Two-electron density-matrix bounds for 6-chlorofulvene (C₆H₅Cl) with its C1–C5–C6–Cl dihedral at 90°, (6e, 6o)

The model geometry is planar Cs, with these bond lengths in Å: C1–C2 1.34; C1–C5 1.46; C2–C3 1.45; C3–C4 1.34; C4–C5 1.46; C5–C6 1.34; C6–Cl 1.70; C1–H1 1.07; C2–H2 1.07; C3–H3 1.07; C4–H4 1.07; C6–H5 1.08. Angles: C5–C1–C2 108°, C3–C2–C1 109°, C6–C5–C1 129°, Cl–C6–C5 124°, H1–C1–C2 128°, H2–C2–C1 127°, H3–C3–C2 124°, H4–C4–C5 124°, H5–C6–C5 122°. Dihedral: Cl–C6–C5–C1 0°. From there the two halves turn rigidly about C5–C6, until the dihedral C1–C5–C6–Cl is 90°. H is the Coulomb Hamiltonian of 6 electrons in the 6 natural orbitals of a singlet CASSCF/6-31G solution, with 26 inner orbitals kept full. This finite model is defined by its integrals in double precision, and its lower bounds say nothing about the continuum.

Orbitals (main atomic weights):
1: π(C–C); C2/C3 2p 44%, C1 2p 20%, C4 2p 20%
2: π(C1–C2, C3–C4); C2/C3 2p 34%, C4 2p 32%, C1 2p 32%
3: π(C2–C3); C5 2p 52%, C2/C3 2p 34%
4: on C6; C6 2p 82%
5: π*(C–C); C4 2p 29%, C1 2p 28%, C5 2p 21%
6: π*(C–C); C2 2p 33%, C3 2p 32%, C1 2p 18%

The determinant Φ with occupations |222000⟩ lies at −689.2098 hartree. E is H's lowest singlet eigenvalue, in millihartree (mEh) from there, and −E will be called the correlation energy. How closely does each positivity condition bound E, and what does it forbid?

Energy bounds are rounded outwards (lower ones down, upper ones up). The gaps and percentages that follow come from the printed numbers, and are rounded down where marked ≥.

⟨H⟩ is linear in the one- and two-electron density matrices (the moments), so its minimum under conditions that every state obeys is a lower bound, here certified in interval arithmetic. The minimizing moments are called the optimum. With annihilators a, occupations n = a†a and their total N, ⟨B†B⟩ ≥ 0 for any linear combination B of monomials aa (D), a†a† (Q) or a†a (G). For aaa (T1) or a†aa (T2), the three-electron terms cancel in ⟨B†B + BB†⟩ ≥ 0. The moments are spin-invariant, and obey the sum rules ⟨X(N − 6)⟩ = ⟨XS_z⟩ = 0 for X = 1 or a†a. So the 6 electrons form 6 singlet and 9 triplet pairs, as do the 6 holes. The 372 distinct moments fill blocks of these sizes.
operators | size
D, Q, spin 0 | 21
D, Q, spin 1 | 15
G, spin 0 | 36
G, spin 1 | 36
T1, spin 1/2 | 70
T1, spin 3/2 | 20
T2, spin 1/2 | 216
T2, spin 3/2 | 90

Full CI (175 singlet functions) gives a state Ψ with the leading weights |221100⟩ 0.701, |222000⟩ 0.096, |220200⟩ 0.095, |121110⟩ 0.019, |111111⟩ 0.015, |211101⟩ 0.015 and occupations 1.931, 1.890, 1.013, 0.999, 0.086, 0.080. Φ has little weight in it, so the correlation energy here includes a change of configuration. Ψ proves E ≤ −208.272 and is numerically exact, so a lower bound's gap to that is its own slack. Among cheaper upper bounds, CISD (55 functions) gives −169, CISDT (120 functions) gives −200.9 and CISDTQ (165 functions) gives −207.37.

In the ladder, Pauli caps each spin orbital at one electron. An eigenvalue is the least value of a condition's mean square over B with coefficients of norm 1, and the last column has those below −10⁻⁵ of the next two conditions, at each optimum.
conditions | E ≥ | gap | gap over −E | seconds | eigenvalues
D | −1245 | 1036.728 | 498% | 0.1 | Q −1.4, G −4.2
D+Pauli | −1062 | 853.728 | 410% | 0.1 | Q −0.82, G −3.0
DQ | −547 | 338.728 | 163% | 0.1 | G −2.0, T1 −0.50
DG | −228.5 | 20.228 | 9.7% | 0.2 | Q −0.13, T1 −0.14
DQG | −221.51 | 13.238 | 6.4% | 0.2 | T1 −0.021, T2 −0.034
DQG+T1 | −212.13 | 3.858 | 1.9% | 0.5 | T2 −0.0064
DQG+T2 | −209.029 | 0.757 | 0.36% | 1.8 | T1 −0.00082
DQG+T1+T2 | −208.919 | 0.647 | 0.31% | 2.1 | –

D alone lets orbital 1 [π(C–C)] hold 2.81 electrons, and Pauli closes 18% of the D gap.

The D+Pauli optimum violates Q, for example on orbitals 1 [π(C–C)] and 2 [π(C1–C2, C3–C4)]. Take B₁ = a†₁↑a†₂↓ and B₂ = a†₁↓a†₂↑.
rounded mean of | Ψ | D+Pauli
B₁†B₁ = (1−n₁↑)(1−n₂↓) = 1 − n₁↑ − n₂↓ + n₁↑n₂↓ | 0.016 | −0.141
B₂†B₂ = (1−n₁↓)(1−n₂↑) = 1 − n₁↓ − n₂↑ + n₁↓n₂↑ | 0.016 | −0.141
B₁†B₂ = a₂↓a₁↑a†₁↓a†₂↑ = a†₁↓a†₂↑a₂↓a₁↑ | −0.013 | 0.632
The last column's −0.141 for B₁ is already impossible, and the cross term makes it worse. For B = B₁ − B₂, ⟨B†B⟩ = −0.141 − 0.141 − 2×0.632 = −1.546, against 0.058 in Ψ. In all, Q closes 60% of the D+Pauli gap. Imposing this 2×2 block alone gives E ≥ −1008, or 10% of the gain from Q. All of Q on these 2 orbitals gives E ≥ −982, or 16% of that gain.

The DQ optimum violates G, for example on orbitals 1 [π(C–C)], 3 [π(C2–C3)] and 4 [on C6]. Take B₁ = a†₃↑a₄↓ and B₂ = a†₁↑a₄↓.
rounded mean of | Ψ | DQ
B₁†B₁ = (1−n₃↑)n₄↓ = n₄↓ − n₃↑n₄↓ | 0.115 | 0.140
B₂†B₂ = (1−n₁↑)n₄↓ = n₄↓ − n₁↑n₄↓ | 0.012 | −0.133
B₁†B₂ = −n₄↓a†₁↑a₃↑ | −0.004 | 0.471
The last column's −0.133 for B₂ is already impossible, and the cross term makes it worse. For B = B₁ − B₂, ⟨B†B⟩ = 0.140 − 0.133 − 2×0.471 = −0.935, against 0.135 in Ψ. In all, G closes 96% of the DQ gap. Imposing this 2×2 block alone gives E ≥ −545, or 0.6% of the gain from G. All of G on these 3 orbitals gives E ≥ −500, or 14% of that gain.

The DG optimum violates Q, for example on orbital 2 [π(C1–C2, C3–C4)]. For B = a†₂↑a†₂↓, B†B = (1−n₂↑)(1−n₂↓) = 1 − n₂↑ − n₂↓ + n₂↑n₂↓ has the mean 0.031 in Ψ, but −0.022 in that optimum. In all, Q closes 35% of the DG gap. Imposing this inequality alone gives E ≥ −228.27, or 3.3% of the gain from Q.

The DQG optimum violates T1, for example on orbitals 2 [π(C1–C2, C3–C4)] and 5, 6 [π*(C–C)]. Take B₁ = a₆↑a₅↓a₅↑ and B₂ = a₆↑a₂↓a₂↑ (braces are anticommutators).
rounded mean of | Ψ | DQG
{B₁†, B₁} = n₅↑n₅↓n₆↑ + (1−n₅↑)(1−n₅↓)(1−n₆↑) = 1 − n₅↑ − n₅↓ − n₆↑ + n₅↑n₅↓ + n₅↑n₆↑ + n₅↓n₆↑ | 0.906 | 0.928
{B₂†, B₂} = n₂↑n₂↓n₆↑ + (1−n₂↑)(1−n₂↓)(1−n₆↑) | 0.024 | 0.007
{B₁†, B₂} = [n₆↑ + (1−n₆↑)]a†₅↑a†₅↓a₂↓a₂↑ = a†₅↑a†₅↓a₂↓a₂↑ | −0.109 | −0.128
In the last column the cross term's size exceeds the Cauchy–Schwarz limit √(0.928×0.007) = 0.081. For B = B₁ + 5B₂, ⟨B†B + BB†⟩ = 0.928 + 25×0.007 − 10×0.128 = −0.177, against 0.416 in Ψ. In all, T1 closes 71% of the DQG gap. Imposing this 2×2 block alone gives E ≥ −221.09, or 4.5% of the gain from T1. All of T1 on these 3 orbitals gives E ≥ −220.98, or 5.7% of that gain.

The DQG optimum violates T2, for example on orbitals 3 [π(C2–C3)] and 5, 6 [π*(C–C)]. Take B₁ = a†₆↓a₅↑a₃↑ and B₂ = a†₅↓a₆↑a₃↑.
rounded mean of | Ψ | DQG
{B₁†, B₁} = n₃↑n₅↑(1−n₆↓) + (1−n₃↑)(1−n₅↑)n₆↓ = n₆↓ + n₃↑n₅↑ − n₃↑n₆↓ − n₅↑n₆↓ | 0.023 | 0.017
{B₂†, B₂} = n₃↑(1−n₅↓)n₆↑ + (1−n₃↑)n₅↓(1−n₆↑) | 0.024 | 0.014
{B₁†, B₂} = −[n₃↑ + (1−n₃↑)]a†₅↑a†₅↓a₆↓a₆↑ = −a†₅↑a†₅↓a₆↓a₆↑ | −0.013 | −0.022
In the last column the cross term's size exceeds the Cauchy–Schwarz limit √(0.017×0.014) = 0.015. For B = B₁ + B₂, ⟨B†B + BB†⟩ = 0.017 + 0.014 − 2×0.022 = −0.013, against 0.021 in Ψ. In all, T2 closes 94% of the DQG gap. Imposing this 2×2 block alone gives E ≥ −221.34, or 1.4% of the gain from T2. All of T2 on these 3 orbitals gives E ≥ −221.00, or 4.1% of that gain.

The DQG+T1 optimum violates T2, for example on orbitals 1 [π(C–C)], 3 [π(C2–C3)] and 4 [on C6]. Take B₁ = a†₁↓a₄↑a₃↓, B₂ = a†₁↓a₄↓a₃↑ and B₃ = a†₁↓a₄↓a₄↑.
rounded mean of | Ψ | DQG+T1
{B₁†, B₁} = (1−n₁↓)n₃↓n₄↑ + n₁↓(1−n₃↓)(1−n₄↑) = n₁↓ − n₁↓n₃↓ − n₁↓n₄↑ + n₃↓n₄↑ | 0.37818 | 0.37635
{B₂†, B₂} = (1−n₁↓)n₃↑n₄↓ + n₁↓(1−n₃↑)(1−n₄↓) | 0.38328 | 0.37382
{B₃†, B₃} = (1−n₁↓)n₄↑n₄↓ + n₁↓(1−n₄↑)(1−n₄↓) | 0.10227 | 0.10039
{B₁†, B₂} = [(1−n₁↓) + n₁↓]a†₃↓a†₄↑a₄↓a₃↑ = a†₃↓a†₄↑a₄↓a₃↑ | −0.36362 | −0.35747
{B₁†, B₃} = −[(1−n₁↓)n₄↑ − n₁↓(1−n₄↑)]a†₃↓a₄↓ = (n₁↓ − n₄↑)a†₃↓a₄↓ | −0.19438 | −0.19241
{B₂†, B₃} = [(1−n₁↓)n₄↓ − n₁↓(1−n₄↓)]a†₃↑a₄↑ = −(n₁↓ − n₄↓)a†₃↑a₄↑ | 0.19571 | 0.19175
For B = 4B₁ − 4B₂ + 15B₃, the last column gives ⟨B†B + BB†⟩ = 16×0.37635 + 16×0.37382 + 225×0.10039 + 32×0.35747 − 120×0.19241 − 120×0.19175 = −0.06969, against 0.01915 in Ψ. In all, T2 closes 83% of the DQG+T1 gap. Imposing this 3×3 block alone gains next to nothing. All of T2 on these 3 orbitals gains next to nothing.

The optima's moments, here and above, are uncertified. In this selection, n with no arrow counts both spins, and S is an orbital's spin.
rounded mean of | Ψ | DQG+T1+T2 | DQG+T1 | DQG | DQ
n₁ | 1.931 | 1.930 | 1.931 | 1.926 | 1.000
n₂ | 1.890 | 1.884 | 1.864 | 1.831 | 1.000
n₃ | 1.013 | 1.017 | 1.028 | 1.053 | 1.000
n₄ | 0.999 | 0.999 | 1.001 | 1.001 | 1.000
n₅ | 0.086 | 0.088 | 0.091 | 0.101 | 1.000
n₆ | 0.080 | 0.081 | 0.085 | 0.089 | 1.000
a†₅↑a†₅↓a₂↓a₂↑ | −0.109 | −0.111 | −0.108 | −0.128 | −0.296
a†₄↑a†₄↓a₃↓a₃↑ | −0.101 | −0.101 | −0.099 | −0.097 | −0.131
a†₆↑a†₆↓a₂↓a₂↑ | −0.095 | −0.095 | −0.095 | −0.108 | 0.232
S₃·S₄ | −0.545 | −0.543 | −0.536 | −0.521 | −0.023
S₁·S₂ | −0.020 | −0.021 | −0.018 | −0.024 | −0.028

So −208.919 ≤ E ≤ −208.272. CISD provably holds at least 169/221.51 ≥ 76.2% of the correlation energy by DQG, and 169/208.919 ≥ 80.8% by DQG+T1+T2.